The mixture A₂₀B in a three-dimensional trap, with Gaussian forces

20 bosons A of mass 1 and one particle B of mass 3 move in ℝ³, each with p²/2m + ½mx² (ħ = ω = 1). A pair at distance r has V = −0.2 exp(−r²) for AA and V = −0.2 exp(−r²) for AB. E is the ground-state energy.

Bounds, including those on the pairs' levels, are rounded outwards (lower ones down, upper ones up). The gap and percentages come from the printed numbers.

The total mass is 20 + 3 = 23. Post's identity makes H − 3/2 a sum of pair terms ½wp² + ½kr² + V, with k = mm′/23 and w = (m + m′)²/(23mm′). Bazley's projection certifies their levels.
pair | number | k | w | √(wk) | first order | level ≥
AA | 190 | 1/23 | 4/23 | 0.08696 | 0.1304 − 0.0385 | 0.0830
AB | 20 | 3/23 | 16/69 | 0.1739 | 0.2609 − 0.0561 | 0.1990
So E ≥ 1.5 + 190 × 0.0830 + 20 × 0.1990 = 21.2500.

The internal kinetic energy of A₂₀ can be reshared, since any normalized mix of pᵢ − P/N, pⱼ − P′/N′ and two species' relative momentum is conjugate to r, with P and P′ their total momenta. A share s from N bosons of total mass M gives like pairs w = 4s/M, and n unlike pairs √w = Σ√(s(N − 1)²/Mn) + √((M + M′)²/23MM′n). A gives 0.9 (was 20/23) to AA and 0.1 (was 3/23) to AB (0.16 s to optimize).
pair | w, rounded down | √(wk) | first order | level ≥
AA | 0.9 × 1/5 ≥ 0.18000 | 0.08847 | 0.1327 − 0.0378 | 0.0862
AB | [√(0.1 × 361/400) + √(23/1200)]² ≥ 0.19259 | 0.15849 | 0.2377 − 0.0607 | 0.1704
Now E ≥ 1.5 + 190 × 0.0862 + 20 × 0.1704 = 21.2860.

From above take exp(−½Σar²), with a = 0.061 for AA and 0.16 for AB. A pair has ⟨r²⟩ = (3/2)R and ⟨exp(−r²)⟩ = (1 + R)^(−3/2), where R is its resistance in a network of conductances a. Modes within A have stiffness 20 × 0.061 + 1 × 0.16 = 1.38. Energies are rounded up.
pair | R | (3/4)a(1/m + 1/m′) | (3/4)kR | ⟨V⟩ | all such pairs
AA | 2/1.38 ≈ 1.4493 | 0.09150 | 0.04726 | −0.05217 | 16.45210
AB | (19/20)/1.38 + 1/3.200 ≈ 1.0009 | 0.16000 | 0.09792 | −0.07066 | 3.74520
With the centre of mass, E ≤ 21.6973.

So 21.2860 ≤ E ≤ 21.6973. The gap 0.4113 is 3.6% of the trial state's Σ|⟨V⟩| = 11.3, and resharing closed 8% of Post's. Gaussians of the unrounded widths overshoot the reshared levels by totals of 0.3876 for AA and 0.0234 for AB, leaving 0.0003 for the trial state's extra kinetic energy and rounding.

Changing only AB gives:
V for AB | A's share to AB | Post | reshared | upper
0.2 exp(−r²) | 0.044 | 23.500 | 23.919 | 24.342
−0.1 exp(−r²) | 0.09 | 21.896 | 22.015 | 22.396
−0.4 exp(−r²) | 0.14 | 19.782 | 19.790 | 20.232